Lattice gas on a chain with the infinite-range repulsion 256(3/4)ʳ

Each site of an infinite chain holds at most one classical particle, and every pair at distance r costs V(r) = 256(3/4)ʳ. Bound the least energy per site, E₀, over all configurations of density θ = 4/17, 5/17, 4/13, 7/16 or 5/9.

Bounds, including those on the terms of a sum, are rounded outwards (lower ones down, upper ones up). Values marked “about” are rounded to the nearest, and percentages come from the printed numbers.

Number the particles along the chain. The distance from one to its k-th successor is an integer with mean k/θ. If a potential U is convex, Jensen's inequality says that it costs least when that distance takes only the two nearest integers. Summing over k gives Hubbard's lower bound. Here V is convex, with second differences 12, 9, 27/4, …, so take U = V.

At θ = 4/17, k = 1 to 4 cost at least (3U(4) + U(5))/4 ≥ 75.937, (U(8) + U(9))/2 ≥ 22.425, (U(12) + 3U(13))/4 ≥ 6.588 and U(17) ≥ 1.924 per particle. Each further 4 in k adds 17 to the distances, and all those terms add at least 0.809. The sum, times θ, gives E₀ ≥ 25.337. Particles at ⌊k/θ⌋ repeat 10001000100010000 and have just these distances, so they are a ground state, and the same series, rounded up, gives E₀ ≤ 25.338. Allowing real distances k/θ would give about 25.138, which is 0.79% below that, and keeping only k = 1 would give 17.867, or 29% below. The bound has a kink in θ wherever k/θ is an integer r, so the chemical potential jumps by Σ r[V(r−1) − 2V(r) + V(r+1)], here over r = 17, 34, …, which is about 2.77.

At θ = 5/17, k = 1 to 5 cost at least (3U(3) + 2U(4))/5 = 97.2, (U(6) + 4U(7))/5 = 36.45, (4U(10) + U(11))/5 ≥ 13.6954, (2U(13) + 3U(14))/5 ≥ 5.1695 and U(17) ≥ 1.9243 per particle. Each further 5 in k adds 17 to the distances, and all those terms add at least 1.1697. The sum, times θ, gives E₀ ≥ 45.767. Particles at ⌊k/θ⌋ repeat 10010010001001000 and have just these distances, so they are a ground state, and the same series, rounded up, gives E₀ ≤ 45.768. Allowing real distances k/θ would give about 45.373, which is 0.86% below that, and keeping only k = 1 would give 28.588, or 38% below. The jump in chemical potential is a sum over r = 17, 34, …, which is about 2.77.

At θ = 4/13, k = 1 to 4 cost at least (3U(3) + U(4))/4 = 101.25, (U(6) + U(7))/2 ≥ 39.867, (U(9) + 3U(10))/4 ≥ 15.617 and U(13) ≥ 6.081 per particle. Each further 4 in k adds 13 to the distances, and all those terms add at least 3.962. The sum, times θ, gives E₀ ≥ 51.316. Particles at ⌊k/θ⌋ repeat 1001001001000 and have just these distances, so they are a ground state, and the same series, rounded up, gives E₀ ≤ 51.317. Allowing real distances k/θ would give about 50.913, which is 0.79% below that, and keeping only k = 1 would give 31.153, or 39% below. The jump in chemical potential is a sum over r = 13, 26, …, which is about 6.91.

At θ = 7/16, k = 1 to 7 cost at least (5U(2) + 2U(3))/7 ≥ 133.714, (3U(4) + 4U(5))/7 ≥ 69.428, (U(6) + 6U(7))/7 ≥ 35.799, (6U(9) + U(10))/7 ≥ 18.535, (4U(11) + 3U(12))/7 ≥ 9.653, (2U(13) + 5U(14))/7 ≥ 4.995 and U(16) ≥ 2.565 per particle. Each further 7 in k adds 16 to the distances, and all those terms add at least 2.781. The sum, times θ, gives E₀ ≥ 121.39. Particles at ⌊k/θ⌋ repeat 1010101001010100 and have just these distances, so they are a ground state, and the same series, rounded up, gives E₀ ≤ 121.40. Allowing real distances k/θ would give about 120.42, which is 0.81% below that, and keeping only k = 1 would give 58.49, or 52% below. The jump in chemical potential is a sum over r = 16, 32, …, which is about 3.49.

At θ = 5/9, k = 1 to 5 cost at least (U(1) + 4U(2))/5 = 153.6, (2U(3) + 3U(4))/5 = 91.8, (3U(5) + 2U(6))/5 = 54.675, (4U(7) + U(8))/5 ≥ 32.463 and U(9) ≥ 19.221 per particle. Each further 5 in k adds 9 to the distances, and all those terms add at least 28.555. The sum, times θ, gives E₀ ≥ 211.28. Particles at ⌊k/θ⌋ repeat 110101010 and have just these distances, so they are a ground state, and the same series, rounded up, gives E₀ ≤ 211.29. Allowing real distances k/θ would give about 209.65, which is 0.78% below that, and keeping only k = 1 would give 85.33, or 60% below. The jump in chemical potential is a sum over r = 9, 18, …, which is about 16.9.